A quantum Hall bilayer at total filling 1/4 of graphene's N = 1 Landau level, with bare Coulomb repulsion

Spin-polarized electrons, half in each of two infinite planes, are confined to graphene's N = 1 Landau level, at total filling ν = 1/4, with no tunnelling. Lengths are in magnetic lengths ℓ, and energies in e²/ℓ. The pair potential is v(r) = 1/r, with transform v̂(k) = 2π/k. The level's form factor is F = 1 − (1/4)x, with x = k². Between the layers it is v_o = v(√(r² + d²)), for separations d = 0.5, 1.5 and 3. We bound ε, the least interaction energy per particle less the uniform mean field, in this projected model.

Bounds are rounded outwards: lower ones and their terms down, and upper ones (the trial states' energies) up. Gaps and percentages come from the printed numbers.

A particle has on average aₘ ≥ 0 partners of relative angular momentum m in its own layer, and bₘ ≥ 0 in the other. The guiding centres Rⱼ have three nonnegative structure factors s = ⟨|Σⱼσⱼ exp(ik·Rⱼ)|²⟩/N, averaged over angles. In s₊, σ = 1 and the mean density's peak is removed; in s₋, σ = ±1 by layer; and in sₓ, σ flips the layer. With [f] = ∫s f exp(−x/2) dx, x = k² and Laguerre's Lₘ(x),

aₘ = 1/4 − 2(−1)ᵐ + ([Lₘ]₊ + [Lₘ]₋)/2, bₘ = 1/4 + ([Lₘ]₊ − [Lₘ]₋)/2, [Lₘ]ₓ = (−1)ᵐ(2 − bₘ).

The last relation holds because swapping a pair's labels is, by the statistics, swapping its positions. Likewise aₘ = 0 for even m. With U_± = F²(v̂ ± v̂_o)/(8π), ε = ε₀ + ([U₊]₊ + [U₋]₋)/2, where ε₀ = −½∫(U₊ + U₋) exp(−x/2) dx = −0.43083, rounded down. Since s ≥ 0, any W ≤ U has [W] ≤ [U], and any Y ≥ 0 has [Y] ≥ 0. A certificate is a W whose moment the constraints bound from below. Interval arithmetic proves each inequality for all x > 0.

d = 0.5.
W₊ = 0.2045L₀ + 0.096L₁ + 0.0405L₂ + 0.0095L₃ = 0.3505 − 0.2055x + 0.069x²/2 − 0.0095x³/6 ≤ U₊
W₋ = (1/16)L₀ + 0.028L₁ + 0.0125L₂ + 0.0025L₃ = 0.1055 − 0.0605x + 0.02x²/2 − 0.0025x³/6 ≤ U₋
Y = 0.001L₀ ≥ 0

x | 0.5 | 1.2 | 2 | 4 | 6.8 | 8 | 15
U₊ | 0.4608 | 0.1765 | 0.0660 | 0 | 0.0597 | 0.1099 | 0.5586
W₊ | 0.2562 | 0.1508 | 0.0648 | −0.0208 | 0.0505 | 0.1038 | −0.3133
U₋ | 0.0806 | 0.0472 | 0.0224 | 0 | 0.0342 | 0.0669 | 0.4178
W₋ | 0.0777 | 0.0466 | 0.0212 | −0.0032 | 0.0255 | 0.0482 | 0.0418
Y | 0.0010 | 0.0010 | 0.0010 | 0.0010 | 0.0010 | 0.0010 | 0.0010

So [W₊]₊ + [W₋]₋ − [Y]ₓ = 0.366 − 0.701ν + 0.143b₀ + 0.124a₁ + 0.068b₁ + 0.028b₂ + 0.012a₃ + 0.007b₃, and ε ≥ −0.43083 + 0.09537 = −0.33546.

d = 1.5.
W₊ = 0.1571L₀ + 0.07365L₁ + 0.0316L₂ + 0.00745L₃ = 0.2698 − 0.1592x + 0.05395x²/2 − 0.00745x³/6 ≤ U₊
W₋ = 0.1277L₀ + 0.06315L₁ + 0.0287L₂ + 0.00755L₃ = 0.2271 − 0.1432x + 0.05135x²/2 − 0.00755x³/6 ≤ U₋
Y = 0.0002L₀ − 0.0001L₁ + 0.0001L₂ − 0.0001L₃ = 0.0001 + 0.0002x − 0.0002x²/2 + 0.0001x³/6 ≥ 0

x | 0.5 | 1.2 | 2 | 4 | 7.1 | 7.6 | 10 | 15
U₊ | 0.3644 | 0.1335 | 0.0495 | 0 | 0.0574 | 0.0746 | 0.1794 | 0.4896
W₊ | 0.1968 | 0.1155 | 0.0494 | −0.0149 | 0.0549 | 0.0729 | 0.1336 | −0.2395
U₋ | 0.1770 | 0.0902 | 0.0389 | 0 | 0.0553 | 0.0723 | 0.1763 | 0.4867
W₋ | 0.1618 | 0.0901 | 0.0333 | −0.0154 | 0.0543 | 0.0694 | 0.1043 | −0.3909
Y | 0.0002 | 0.0002 | 0.0002 | 0.0004 | 0.0024 | 0.0032 | 0.0088 | 0.0369

So [W₊]₊ + [W₋]₋ − [Y]ₓ = 0.3856 − 0.5396ν + 0.0296b₀ + 0.1368a₁ + 0.0106b₁ + 0.003b₂ + 0.015a₃, and ε ≥ −0.43083 + 0.12535 = −0.30548.

d = 3.
W₊ = 0.1805L₀ + 0.092L₁ + 0.046L₂ + 0.018L₃ + 0.0065L₄ + 0.0025L₅ = 0.3455 − 0.2765x + 0.164x²/2 − 0.069x³/6 + 0.019x⁴/24 − 0.0025x⁵/120 ≤ U₊
W₋ = 0.1735L₀ + 0.09L₁ + 0.046L₂ + 0.018L₃ + 0.0065L₄ + 0.0025L₅ = 0.3365 − 0.2745x + 0.164x²/2 − 0.069x³/6 + 0.019x⁴/24 − 0.0025x⁵/120 ≤ U₋
Y = 0.001L₀ ≥ 0

x | 0.5 | 1.1 | 1.4 | 2 | 2.8 | 4.9 | 5.2 | 9.2
U₊ | 0.3031 | 0.1307 | 0.0918 | 0.0448 | 0.0135 | 0.0057 | 0.0099 | 0.1393
W₊ | 0.2264 | 0.1264 | 0.0905 | 0.0405 | 0.0068 | 0.0040 | 0.0076 | 0.0856
U₋ | 0.2382 | 0.1199 | 0.0867 | 0.0436 | 0.0134 | 0.0057 | 0.0099 | 0.1393
W₋ | 0.2184 | 0.1196 | 0.0843 | 0.0355 | 0.0034 | 0.0048 | 0.0090 | 0.0950
Y | 0.0010 | 0.0010 | 0.0010 | 0.0010 | 0.0010 | 0.0010 | 0.0010 | 0.0010

So [W₊]₊ + [W₋]₋ − [Y]ₓ = 0.47 − 0.691ν + 0.008b₀ + 0.182a₁ + 0.002b₁ + 0.036a₃ + 0.005a₅, and ε ≥ −0.43083 + 0.14862 = −0.28221.

Upper bounds come from Hartree–Fock states. In a coherent one every electron is in the layers' even superposition, and in a staggered one each layer has its own shifted copy of the pattern. One crystal that converged poorly is left out.

State | d = 0.5 | d = 1.5 | d = 3
coherent uniform occupation | −0.0953 | −0.0815 | −0.0715
coherent stripes | −0.2627 (period 4.7) | −0.2312 (period 4.8) | −0.2038 (period 4.8)
coherent triangular Wigner crystal | −0.2995 | −0.2622 | −0.2302
coherent triangular crystal of 2-particle bubbles | −0.2369 | −0.2141 | −0.1899
coherent triangular crystal of 3-particle bubbles | −0.1731 | – | −0.1485
staggered stripes | −0.2584 (period 9) | −0.2282 (period 7.6) | −0.2181 (period 6.3)
staggered triangular Wigner crystal | −0.2851 | −0.2674 | −0.2589
staggered square Wigner crystal | −0.2993 | −0.2739 | −0.2597
staggered square crystal of 2-particle bubbles | −0.2196 | −0.1825 | −0.1480

Optimized lower bounds follow, first from the pair constraints up to a given m, and last with one group of them left out.

Constraints | d = 0.5 | d = 1.5 | d = 3 | Time
s ≥ 0 alone | −0.4309 | −0.4309 | −0.4309 | –
m ≤ 1 | −0.3901 | −0.3792 | −0.3778 | 0.1 s
m ≤ 3 | −0.3314 | −0.3046 | −0.2954 | 0.1 s
m ≤ 5 | −0.3261 | −0.2931 | −0.2778 | 0.2 s
m ≤ 7 | −0.3258 | −0.2908 | −0.2720 | 0.2 s
m ≤ 11 | −0.3256 | −0.2906 | −0.2699 | 0.4 s
m ≤ 15 | −0.3254 | −0.2904 | −0.2699 | 0.5 s
m ≤ 19 | −0.3252 | −0.2902 | −0.2699 | 0.8 s
m ≤ 19 without the statistics' zeros | −0.3252 | −0.2902 | −0.2699 | –
m ≤ 18 without aₘ ≥ 0 | −0.4240 | −0.4232 | −0.4231 | –
m ≤ 19 without bₘ ≥ 0 | −0.3618 | −0.3001 | −0.2723 | –
m ≤ 19 without sₓ ≥ 0 | −0.3252 | −0.2902 | −0.2699 | –

With gaps relative to the best trial energy:
At d = 0.5, −0.3252 ≤ ε ≤ −0.2995 (8.6%).
At d = 1.5, −0.2902 ≤ ε ≤ −0.2739 (6.0%).
At d = 3, −0.2699 ≤ ε ≤ −0.2597 (3.9%).

The first amplitudes at the relaxations' optima are uncertified, and 0 means under 0.0005.

m | 0 | 1 | 2 | 3 | 4 | 5 | 6 | 7
pseudopotential Vₘ in a layer | 0.706 | 0.492 | 0.376 | 0.293 | 0.252 | 0.225 | 0.205 | 0.189
d = 0.5, Vₘ across | 0.573 | 0.432 | 0.345 | 0.286 | 0.249 | 0.223 | 0.203 | 0.188
d = 0.5, aₘ | 0 | 0 | 0 | 0 | 0 | 0 | 0 | 1.37
d = 0.5, bₘ | 0 | 0 | 0 | 0 | 0 | 0 | 1.32 | 3.33
d = 1.5, Vₘ across | 0.404 | 0.337 | 0.289 | 0.255 | 0.229 | 0.209 | 0.193 | 0.180
d = 1.5, aₘ | 0 | 0 | 0 | 0 | 0 | 0 | 0 | 0
d = 1.5, bₘ | 0 | 0 | 0 | 0 | 0 | 0 | 3.61 | 0.74
d = 3, Vₘ across | 0.269 | 0.243 | 0.222 | 0.205 | 0.191 | 0.180 | 0.170 | 0.161
d = 3, aₘ | 0 | 0 | 0 | 0 | 0 | 0 | 0 | 0
d = 3, bₘ | 0 | 0 | 0 | 0 | 0 | 1.90 | 1.70 | 0